Delsarte–Yudin and Cohn–Woo three-point bounds for 55 particles on the sphere S⁵ with the Riesz repulsion 1/r^(3/2)

N = 55 classical particles lie on the unit sphere in ℝ⁶, and r is the chord between two. The energy E sums 1/r^(3/2) over all 1485 pairs, and E₀ is its minimum.

Bounds are rounded outwards (lower ones down, upper ones up). The percentages that pairs and triples leave or close come from the printed bounds.

With t = x·y = 1 − r²/2, a pair has f(t) = 1/(2 − 2t)^(3/4). The zonal polynomials of S⁵ are P₁ = t, P₂ = (6t² − 1)/5, P₃ = (8t³ − 3t)/5, P₄ = (80t⁴ − 48t² + 3)/35, P₅ = (24t⁵ − 20t³ + 3t)/7, P₆ = (112t⁶ − 120t⁴ + 30t² − 1)/21, … By the addition theorem, each structure factor S_k = 1 + (2/55) Σ_pairs P_k(t) is a sum of squares. For h = Σ c_k P_k,
E = 1512.5 c₀ − 27.5 h(1) + Σ_pairs (f − h) + 27.5 Σ_(k≥1) c_k S_k,
so E₀ ≥ 1512.5 c₀ − 27.5 h(1) if h ≤ f and c₁, c₂, … ≥ 0.

Where should h touch f? The uniform moments are ⟨t^j⟩ = 0, 1/6, 0, 1/16, 0, 1/32, … If S₁ to S_m vanished, a particle's 54 partners would have Σ t^j = 55⟨t^j⟩ − 1 = −1, 49/6, −1, 39/16, −1, 23/32, … up to j = m. Rule m, the Gauss or Radau quadrature for these sums, puts w partners at each root t of a polynomial. As f's derivatives are nonnegative, its Hermite interpolant there is an h ≤ f. Each has c_k ≥ 0, and proves E₀ ≥ 27.5 Σ w f. The last column is the rule's own 1 + Σ w P_(m+1)(t), which no real configuration can make negative. All entries are calculated from the unrounded t and w.
m | polynomial | t (w) | f(t) | lower bound | S_(m+1)
1 | 54t + 1 | −0.019 (54) | 0.5865 | 870.9 | −9.8
2 | (t + 1)(318t − 43) | −1 (7.31), 0.135 (46.69) | 0.3536, 0.6631 | 922.3 | −9.9
3 | 288t² + 30t − 43 | −0.442 (24.68), 0.338 (29.32) | 0.4519, 0.8100 | 959.83 | −2.5
4 | (t + 1)(344t² − 26t − 43) | −1 (1.57), −0.318 (28.2), 0.393 (24.23) | 0.3536, 0.4834, 0.8650 | 966.56 | −1.5
5 | 224t³ + 120t² − 54t − 15 | −0.739 (5.74), −0.216 (26.76), 0.419 (21.5) | 0.3926, 0.5135, 0.8941 | 968.50 | 1.8
At m = 6, the rule has a root outside (−1, 1). Rule 5 has S₇ = 3.0, S₈ = 0.067, S₉ = −0.26, S₁₀ = 1.5, S₁₁ = 1.2. Imposing S_k ≥ 0 up to k = 20 gives 968.57.

For an explicit h of degree 5, round the nodes to −0.7, −0.7, −0.2, −0.2, 0.4, 0.4 (doubled where h is tangent). Calculated unrounded and shown to 5 decimals, f's divided differences are
order 0: 0.39938, 0.39938, 0.51861, 0.51861, 0.8722, 0.8722
order 1: 0.1762, 0.23845, 0.32413, 0.58931, 1.09024
order 2: 0.12451, 0.17136, 0.44196, 0.83489
order 3: 0.0937, 0.246, 0.65489
order 4: 0.13846, 0.37171
order 5: 0.21205
h = 0.39938 + 0.1762(t + 0.7) + 0.12451(t + 0.7)² + 0.0937(t + 0.7)²(t + 0.2) + 0.13846(t + 0.7)²(t + 0.2)² + 0.21205(t + 0.7)²(t + 0.2)²(t − 0.4)
= 0.59397 + 0.44033t + 0.38633t² + 0.42138t³ + 0.43533t⁴ + 0.21205t⁵
= 0.68556 + 0.63811 P₁ + 0.5396 P₂ + 0.37381 P₃ + 0.19046 P₄ + 0.06185 P₅.
Here f − h = (t + 0.7)²(t + 0.2)²(t − 0.4)² f⁽⁶⁾(ξ)/720 ≥ 0, h(1) = 2.4894 and E₀ ≥ 968.4.

Could real particles follow rule 5? Call its shells A, B, C. The polynomials ℓ_a = Σ ℓ_ak P_k that are 1 on shell a and 0 on the others are 0.1255 − 0.3357 P₁ + 1.3741 P₂, 0.4314 − 0.9616 P₁ − 2.5059 P₂, 0.4432 + 1.2973 P₁ + 1.1318 P₂. Sums of their products would be uniform averages, so a pair in shell c, at t, would carry 55 Σ ℓ_ak ℓ_bk P_k(t)/n_k − ℓ_a(1)δ_bc − ℓ_b(1)δ_ac triangles with the other sides a and b, where n_k = 1, 6, 20 counts harmonics. The table uses the unrounded t and ℓ, and takes each triangle on one of its sides.
ab on c | Gram determinant | count
AA on A | −1.448 | 0.141
AB on A | −0.376 | −0.491
AC on A | 0.189 | 5.086
BB on A | 0.291 | 11.84
BC on A | 0.365 | 15.413
CC on A | −0.159 | 1.002
BB on B | 0.84 | 11.989
BC on B | 0.77 | 11.235
CC on B | 0.525 | 6.963
CC on C | 0.62 | 11.568
The count is negative for AB on A. The count is positive, although a negative determinant forbids the triangle, for AA on A and CC on A.

For three distinct particles x, y, z let u = x·y, v = x·z, p = y·z − uv and q = (1 − u²)(1 − v²). The zonal polynomials of the azimuths about x become Q₀ = 1, Q₁ = p, Q₂ = (5p² − q)/4, Q₃ = (7p³ − 3pq)/4, Q₄ = (21p⁴ − 14p²q + q²)/8, Q₅ = (33p⁵ − 30p³q + 5pq²)/8, … Averaged over triples, M_k[i, j] = 53⟨u^i v^j Q_k⟩ + ⟨u^(i+j) (1 − u²)^k⟩ is positive semidefinite, by the same addition theorem, and the Gram determinant requires q ≥ p². A semidefinite program adds this up to total degree D, and interval arithmetic verifies its bound.
D | moments | nearest shells t (w) with w > 0.06, uncertified | lower bound | seconds
10 | 66 | −0.8 (3.3), −0.5 (6.2), −0.18 (23.4), 0.42 (21), 0.57 (0.1) | 968.676 | 0.8
12 | 101 | …, −0.56 (5.9), −0.2 (23.8), 0.13 (1.2), 0.42 (20.5), 0.58 (0.2) | 968.806 | 0.9
14 | 146 | …, −0.57 (5.3), −0.32 (8.2), −0.14 (17.2), 0.31 (3), 0.44 (18.2) | 968.900 | 10
16 | 203 | …, −0.43 (7.4), −0.2 (14.6), −0.06 (7.1), 0.4 (13.4), 0.47 (7.3) | 969.018 | 46

The best of 1000 numerical descents has, numerically, 9 kinds of site, with t from −1 to 0.557. Its verified energy gives 969.018 ≤ E₀ ≤ 969.644. Random positions average 1051.49, so the correlation energy (the amount that the upper bound saves) is 81.85. Pairs alone leave 1.3% of the correlation energy. Triples close 9.9% of that at D = 10, 22.0% at D = 12, 30.7% at D = 14 and 41.7% at D = 16, leaving 0.76%.

At D = 14 the gain over pairs (uncertified) falls to 85% without M₀, 39% without M₁, 49% without M₂, 64% without M₃ and 92% without M₄. It stays above 95% without any one of q ≥ p² and M₅. These tests don't cover the other constraints. At D = 16, S₁ to S₉ are 0, 0.00071, 0, 0.0026, 0.060, 2.1, 2.1, 0.63, 0.19 in the relaxed optimum (where 0 means under 10⁻⁴) and 1.2×10⁻⁷, 0.00056, 0.0030, 0.020, 0.18, 2.1, 1.8, 0.87, 0.17 in the trial. On the trial, the certificate's slack comes from penalized triangles (35%), M₂ (19%), M₄ (14%), M₃ (12%), M₀ (8%), M₅ (6%) and smaller terms (6%). No pair's slack can exceed the gap, so interval bounds on it show that a ground state has every r ≥ 0.33.